Two-electron density-matrix bounds for cyanoacetylene (HCCCN) with C3–N at 1.7 Å, (10e, 10o)

The model geometry is linear, with these bond lengths in Å: C1–C2 1.20; C2–C3 1.37; C3–N 1.15; C1–H 1.05. From there C3–N is set to 1.7 Å, the pieces moving rigidly. H is the Coulomb Hamiltonian of 10 electrons in the 10 natural orbitals of a ¹A₁ CASSCF/cc-pVDZ solution, with 8 inner orbitals (8 a₁) kept full. This finite model is defined by its integrals in double precision, and its lower bounds say nothing about the continuum.

Orbitals (C2v labels; main atomic weights):
1 (b₁), 2 (b₂): π(C–C); C2 2p 50%, C1 2p 39%
3 (a₁): σ(C3–N); N 2p 47%, C3 2s 26%
4 (b₁), 5 (b₂): π(C3–N); N 2p 56%, C3 2p 35%
6 (b₁), 7 (b₂): π*(C3–N); C3 2p 44%, N 2p 43%
8 (a₁): σ*(C3–N); N 2p 50%, C3 2s 27%
9 (b₁), 10 (b₂): π*(C–C); C2 2p 48%, C1 2p 39%

The determinant Φ with occupations |2222200000⟩ lies at −168.2385 hartree. E is H's lowest singlet eigenvalue, in millihartree (mEh) from there, and −E will be called the correlation energy. How closely does each positivity condition bound E, and what does it forbid?

Energy bounds are rounded outwards (lower ones down, upper ones up). The gaps and percentages that follow come from the printed numbers, and are rounded down where marked ≥.

⟨H⟩ is linear in the one- and two-electron density matrices (the moments), so its minimum under conditions that every state obeys is a lower bound, here certified in interval arithmetic. The minimizing moments are called the optimum. With annihilators a, occupations n = a†a and their total N, ⟨B†B⟩ ≥ 0 for any linear combination B of monomials aa (D), a†a† (Q) or a†a (G). For aaa (T1) or a†aa (T2), the three-electron terms cancel in ⟨B†B + BB†⟩ ≥ 0. The moments are spin-invariant, and obey the sum rules ⟨X(N − 10)⟩ = ⟨XS_z⟩ = 0 for X = 1 or a†a. So the 10 electrons form 15 singlet and 30 triplet pairs, as do the 10 holes. The 806 distinct moments fill blocks of these sizes.
operators | A₁ | A₂ | B₁ | B₂
D, Q, spin 0 | 23 | 16 | 8 | 8
D, Q, spin 1 | 13 | 16 | 8 | 8
G, spin 0 | 36 | 32 | 16 | 16
G, spin 1 | 36 | 32 | 16 | 16
T1, spin 1/2 | 66 | 64 | 100 | 100
T1, spin 3/2 | 24 | 32 | 32 | 32
T2, spin 1/2 | 200 | 192 | 304 | 304
T2, spin 3/2 | 90 | 96 | 132 | 132

H couples Φ by V = 165 mEh to a function with occupations |2220220000⟩ that lies Δ = 304 above it, so those two alone reach about Δ/2 − √(V² + Δ²/4) = −72. Full CI (5,068 ¹A₁ functions) gives a state Ψ with the leading weights |2222200000⟩ 0.665, |2220220000⟩ 0.061, |2222002000⟩ 0.061, |2221111000⟩ 0.051, |2211210100⟩ 0.018, |2212101100⟩ 0.018 and occupations 1.938, 1.938, 1.902, 1.719, 1.719, 0.287, 0.287, 0.099, 0.056, 0.056. Ψ proves E ≤ −324.60 and is numerically exact, so a lower bound's gap to that is its own slack. Among cheaper upper bounds, CISD (111 functions) gives −255, CISDT (555 functions) gives −260 and CISDTQ (1,745 functions) gives −315.9.

In the ladder, Pauli caps each spin orbital at one electron. An eigenvalue is the least value of a condition's mean square over B with coefficients of norm 1, and the last column has those below −10⁻⁵ of the next two conditions, at each optimum.
conditions | E ≥ | gap | gap over −E | seconds | eigenvalues
D | −7165 | 6840.4 | 2107% | 0.3 | Q −4.0, G −14
D+Pauli | −6344 | 6019.4 | 1854% | 0.2 | Q −1.0, G −6.7
DQ | −3838 | 3513.4 | 1082% | 0.2 | G −4.0, T1 −0.50
DG | −373.7 | 49.1 | 15% | 0.3 | Q −0.11, T1 −0.11
DQG | −365.9 | 41.3 | 13% | 0.4 | T1 −0.032, T2 −0.047
DQG+T1 | −349.0 | 24.4 | 7.5% | 1.0 | T2 −0.015
DQG+T2 | −331.34 | 6.74 | 2.1% | 8.1 | –
DQG+T1+T2 | −331.34 | 6.74 | 2.1% | 8.8 | –

D alone lets orbital 3 [σ(C3–N)] hold 3.88 electrons, and Pauli closes 12% of the D gap.

The D+Pauli optimum violates Q, for example on orbital 1 [π(C–C)]. For B = a†₁↑a†₁↓, B†B = (1−n₁↑)(1−n₁↓) = 1 − n₁↑ − n₁↓ + n₁↑n₁↓ has the mean 0.014 in Ψ, but −0.913 in that optimum. In all, Q closes 42% of the D+Pauli gap. Imposing this inequality alone gives E ≥ −6077, or 11% of the gain from Q.

The DQ optimum violates G, for example on orbitals 1 [π(C–C)], 4 [π(C3–N)], 7 [π*(C3–N)] and 10 [π*(C–C)]. Take B₁ = a†₁↑a₁₀↑ and B₂ = a†₄↓a₇↓.
rounded mean of | Ψ | DQ
B₁†B₁ = (1−n₁↑)n₁₀↑ = n₁₀↑ − n₁↑n₁₀↑ | 0.005 | 0.303
B₂†B₂ = (1−n₄↓)n₇↓ = n₇↓ − n₄↓n₇↓ | 0.038 | −0.006
B₁†B₂ = a†₁₀↑a₁↑a†₄↓a₇↓ = −a†₄↓a†₁₀↑a₇↓a₁↑ | −0.003 | −0.873
The last column's −0.006 for B₂ is already impossible, and the cross term makes it worse. For B = B₁ + B₂, ⟨B†B⟩ = 0.303 − 0.006 − 2×0.873 = −1.449, against 0.037 in Ψ. In all, G closes 99% of the DQ gap. Imposing this 2×2 block alone gains next to nothing. All of G on these 4 orbitals gives E ≥ −3833, or 0.1% of the gain from G.

The DG optimum violates Q, for example on orbitals 5 [π(C3–N)] and 7 [π*(C3–N)]. Take B₁ = a†₇↑a†₇↓ and B₂ = a†₅↑a†₅↓.
rounded mean of | Ψ | DG
B₁†B₁ = (1−n₇↑)(1−n₇↓) = 1 − n₇↑ − n₇↓ + n₇↑n₇↓ | 0.806 | 0.797
B₂†B₂ = (1−n₅↑)(1−n₅↓) = 1 − n₅↑ − n₅↓ + n₅↑n₅↓ | 0.092 | 0.079
B₁†B₂ = a₇↓a₇↑a†₅↑a†₅↓ = a†₅↑a†₅↓a₇↓a₇↑ | −0.261 | −0.292
In the last column the cross term's size exceeds the Cauchy–Schwarz limit √(0.797×0.079) = 0.251. For B = B₁ + 3B₂, ⟨B†B⟩ = 0.797 + 9×0.079 − 6×0.292 = −0.244, against 0.068 in Ψ. In all, Q closes 16% of the DG gap. Imposing this 2×2 block alone gives E ≥ −373.5, or 2.6% of the gain from Q. All of Q on these 2 orbitals gives E ≥ −373.4, or 3.8% of that gain.

The DQG optimum violates T1, for example on orbitals 4, 5 [π(C3–N)] and 6, 7 [π*(C3–N)]. Take B₁ = a₇↑a₆↑a₅↓ and B₂ = a₆↓a₆↑a₄↑ (braces are anticommutators).
rounded mean of | Ψ | DQG
{B₁†, B₁} = n₅↓n₆↑n₇↑ + (1−n₅↓)(1−n₆↑)(1−n₇↑) = 1 − n₅↓ − n₆↑ − n₇↑ + n₅↓n₆↑ + n₅↓n₇↑ + n₆↑n₇↑ | 0.014 | 0.010
{B₂†, B₂} = n₄↑n₆↑n₆↓ + (1−n₄↑)(1−n₆↑)(1−n₆↓) | 0.007 | 0.002
{B₁†, B₂} = [n₆↑ + (1−n₆↑)]a†₅↓a†₇↑a₆↓a₄↑ = a†₅↓a†₇↑a₆↓a₄↑ | −0.001 | −0.014
In the last column the cross term's size exceeds the Cauchy–Schwarz limit √(0.010×0.002) = 0.004. For B = B₁ + B₂, ⟨B†B + BB†⟩ = 0.010 + 0.002 − 2×0.014 = −0.016, against 0.019 in Ψ. In all, T1 closes 41% of the DQG gap. Imposing this 2×2 block alone gains next to nothing. All of T1 on these 4 orbitals gives E ≥ −365.4, or 3.0% of the gain from T1.

The DQG optimum violates T2, for example on orbitals 3 [σ(C3–N)], 6 [π*(C3–N)] and 8 [σ*(C3–N)]. Take B₁ = a†₈↓a₆↑a₃↑ and B₂ = a†₆↓a₈↑a₃↑.
rounded mean of | Ψ | DQG
{B₁†, B₁} = n₃↑n₆↑(1−n₈↓) + (1−n₃↑)(1−n₆↑)n₈↓ = n₈↓ + n₃↑n₆↑ − n₃↑n₈↓ − n₆↑n₈↓ | 0.137 | 0.152
{B₂†, B₂} = n₃↑(1−n₆↓)n₈↑ + (1−n₃↑)n₆↓(1−n₈↑) | 0.007 | −0.001
{B₁†, B₂} = −[n₃↑ + (1−n₃↑)]a†₆↑a†₆↓a₈↓a₈↑ = −a†₆↑a†₆↓a₈↓a₈↑ | −0.011 | −0.023
The last column's −0.001 for B₂ is already impossible, and the cross term makes it worse. For B = B₁ + 4B₂, ⟨B†B + BB†⟩ = 0.152 − 16×0.001 − 8×0.023 = −0.048, against 0.161 in Ψ. In all, T2 closes 84% of the DQG gap. Imposing this 2×2 block alone gains next to nothing. All of T2 on these 3 orbitals gains next to nothing.

The DQG+T1 optimum violates T2, for example on orbitals 3 [σ(C3–N)], 4, 5 [π(C3–N)] and 8 [σ*(C3–N)]. Take B₁ = a†₄↓a₈↑a₄↑, B₂ = a†₅↓a₈↑a₅↑ and B₃ = a†₃↓a₈↑a₃↑.
rounded mean of | Ψ | DQG+T1
{B₁†, B₁} = n₄↑(1−n₄↓)n₈↑ + (1−n₄↑)n₄↓(1−n₈↑) = n₄↓ − n₄↑n₄↓ + n₄↑n₈↑ − n₄↓n₈↑ | 0.0512 | 0.0572
{B₂†, B₂} = n₅↑(1−n₅↓)n₈↑ + (1−n₅↑)n₅↓(1−n₈↑) | 0.0512 | 0.0572
{B₃†, B₃} = n₃↑(1−n₃↓)n₈↑ + (1−n₃↑)n₃↓(1−n₈↑) | 0.0187 | 0.0132
{B₁†, B₂} = [n₈↑ + (1−n₈↑)]a†₄↑a†₅↓a₅↑a₄↓ = a†₄↑a†₅↓a₅↑a₄↓ | −0.0275 | −0.0279
{B₁†, B₃} = [n₈↑ + (1−n₈↑)]a†₃↓a†₄↑a₄↓a₃↑ = a†₃↓a†₄↑a₄↓a₃↑ | −0.0118 | −0.0144
{B₂†, B₃} = [n₈↑ + (1−n₈↑)]a†₃↓a†₅↑a₅↓a₃↑ = a†₃↓a†₅↑a₅↓a₃↑ | −0.0118 | −0.0144
For B = B₁ + B₂ + 2B₃, the last column gives ⟨B†B + BB†⟩ = 0.0572 + 0.0572 + 4×0.0132 − 2×0.0279 − 4×0.0144 − 4×0.0144 = −0.0038, against 0.0278 in Ψ. In all, T2 closes 72% of the DQG+T1 gap. Imposing this 3×3 block alone gains next to nothing. All of T2 on these 4 orbitals gains next to nothing.

The optima's moments, here and above, are uncertified. In this selection, n with no arrow counts both spins, and S is an orbital's spin.
rounded mean of | Ψ | DQG+T1+T2 | DQG+T1 | DQG | DQ
n₁, n₂ | 1.938 | 1.933 | 1.926 | 1.920 | 1.000
n₃ | 1.902 | 1.898 | 1.896 | 1.893 | 1.000
n₄, n₅ | 1.719 | 1.711 | 1.709 | 1.701 | 1.000
n₆, n₇ | 0.287 | 0.296 | 0.298 | 0.309 | 1.000
n₈ | 0.099 | 0.103 | 0.109 | 0.110 | 1.000
n₉, n₁₀ | 0.056 | 0.059 | 0.064 | 0.068 | 1.000
a†₆↑a†₆↓a₄↓a₄↑ | −0.261 | −0.260 | −0.267 | −0.269 | 0.000
a†₈↑a†₈↓a₃↓a₃↑ | −0.131 | −0.133 | −0.141 | −0.135 | 0.000
a†₉↑a†₉↓a₁↓a₁↑ | −0.097 | −0.098 | −0.114 | −0.133 | 0.000
S₄·S₅ | −0.041 | −0.045 | −0.042 | −0.045 | 0.253
S₆·S₇ | −0.041 | −0.046 | −0.041 | −0.051 | 0.213

So −331.34 ≤ E ≤ −324.60. CISD provably holds at least 255/365.9 ≥ 69.6% of the correlation energy by DQG, and 255/331.34 ≥ 76.9% by DQG+T1+T2.